The first gap of a non-separable two-dimensional optical lattice, without searching the zone

An atom in the infinite continuum has H = −(∂x² + ∂y²) + V, of period 2π in each coordinate, with

V = −C₁ − C₂ − 0.4 C₃
C₁ = cos x
C₂ = cos y
C₃ = cos x cos y

All quantities are dimensionless, and Eₙ(k) is the nth Bloch level. Bound Δ = min E₂(k) − max E₁(k).

Bounds are rounded outwards (lower ones down, upper ones up). Percentages and bounds on Δ come from the printed numbers.

First compare with separable potentials. For factors in [−1, 1], a product falls short of 1 by at most the sum of their shortfalls, and is at most the mean of their squares. Both bounds are exact at the origin:

−1 + cos x + cos y ≤ C₃ ≤ 1/2 + (1/4) cos 2x + (1/4) cos 2y
V ≥ V₋ = −0.2 − cos x − 0.1 cos 2x − cos y − 0.1 cos 2y
V ≤ V₊ = 0.4 − 1.4 cos x − 1.4 cos y

Their bands are sums of one-dimensional bands, whose edges are periodic or antiperiodic levels. Leaving out the constants:

axis | V₋: band 1 starts above | V₋: band 2 starts above | V₊: band 1 ends below
x | −0.398 | 0.619 | −0.624
y | −0.398 | 0.619 | −0.624

So E₁ ≤ 0.4 − 0.624 − 0.624 = −0.848 and, exciting along x, E₂ ≥ −0.2 + 0.619 − 0.398 = 0.021. That proves Δ ≥ 0.869.

Next put walls at x, y = ±π. Every Bloch state is allowed by free (Neumann) walls, and every state within hard (Dirichlet) walls obeys any Bloch condition. So at all k, E₂ is at least the second free level N₂, and E₁ at most the first hard level D₁. The box's states separate by parity. Term by term, V ≥ v = −(1×1 + 1×1 + 0.4×1) = −2.4.

The factor cosⁿ(x/2) vanishes on the walls, and has ⟨−∂x²⟩ = n²/(8n − 4) and ⟨cos hx⟩ = n!²/[(n − h)!(n + h)!]. The product with n = 2 and 2 has kinetic energy 1/3 + 1/3, and ⟨C₁⟩ = 2/3, ⟨C₂⟩ = 2/3 and ⟨C₃⟩ = 4/9. So D₁ ≤ −0.844.

N₂ is the least of the second all-even free level and the other parities' lowest ones. To see how one is bounded, take the lowest that is odd only in y.

function | kinetic energy t | mean square
f₁ = sin(y/2) | 0.25 | 1/2
f₂ = cos x sin(y/2) | 1.25 | 1/4
f₃ = sin(3y/2) | 2.25 | 1/2
f₄ = cos x sin(3y/2) | 3.25 | 1/4
f₅ = cos 2x sin(y/2) | 4.25 | 1/4
f₆ = cos 2x sin(3y/2) | 6.25 | 1/4

C₁f₁ = f₂
C₂f₁ = −(1/2) f₁ + (1/2) f₃
C₃f₁ = −(1/2) f₂ + (1/2) f₄
Vf₁ = 0.5 f₁ − 0.8 f₂ − 0.5 f₃ − 0.2 f₄
C₁f₂ = (1/2) f₁ + (1/2) f₅
C₂f₂ = −(1/2) f₂ + (1/2) f₄
C₃f₂ = −(1/4) f₁ + (1/4) f₃ − (1/4) f₅ + (1/4) f₆
Vf₂ = −0.4 f₁ + 0.5 f₂ − 0.1 f₃ − 0.5 f₄ − 0.4 f₅ − 0.1 f₆

Orthogonal to f₁ and f₂, H ≥ t + v ≥ 2.25 − 2.4 = −0.15. So E = −0.46 is a lower bound if the Schur complement of H − E on f₁ and f₂ is nonnegative. Each other function lowers that by at most the product of its couplings over t + v − E, which leaves 1/2 × [[a, b], [b, c]], with
a = 1.21 − 0.25/0.31 − 0.02/1.31 ≥ 0.388
c = 1.105 − 0.01/0.31 − 0.125/1.31 − 0.08/2.31 − 0.005/4.31 ≥ 0.941
|b| = |−0.4 − 0.05/0.31 − 0.05/1.31| ≤ 0.6
As a > 0 and ac ≥ b², this level is at least −0.46. That is no better than the 0.021 from V₋.

In large bases of sines and cosines, Ritz's method and a Schur complement, with V ≥ −2.4 on the omitted functions, give:

walls | first function | its energy | lowest level | second level
free | 1 | 0 | [−0.923, −0.922] | [0.939, 0.940]
free | sin(y/2) | 0.75 | [0.24160, 0.24161] | –
free | sin(x/2) | 0.75 | [0.24160, 0.24161] | –
free | sin(x/2) sin(y/2) | 1.4 | [1.171, 1.172] | –
hard | cos(x/2) cos(y/2) | −0.6 | [−0.88463, −0.88462] | –

So N₂ ≥ 0.24160, from the sin(y/2) level, D₁ ≤ −0.88462, and Δ ≥ 1.12622. Conversely, E₂ ≤ 0.24161 at k = (0, 1/2) and E₁ ≥ −0.88463 at (1/2, 1/2), so Δ ≤ 1.12624. Reflected in the walls, a box's states are Bloch states, and here the walls lose nothing within the precision. Smaller bases, with at least one function for each level, fall short of that upper bound on Δ as follows.

kinetic energy up to | free functions | N₂ ≥ | D₁ ≤ | Δ ≥ | relative shortfall | time
1 | 6 | −1.33 | −0.59 | −0.74 | 166% | 18 ms
2.5 | 13 | −0.06 | −0.86 | 0.80 | 29% | 27 ms
5 | 22 | 0.234 | −0.878 | 1.112 | 1.3% | 12 ms
10 | 39 | 0.24153 | −0.88458 | 1.12611 | 0.012% | 15 ms
20 | 71 | 0.24160 | −0.88462 | 1.12622 | 0.0018% | 25 ms

Moving one pair of walls to 0 and 2π gives N₂ ≥ −0.904 and D₁ ≤ 0.276 for x; N₂ ≥ −0.904 and D₁ ≤ 0.276 for y. Each of these fails to separate the bands.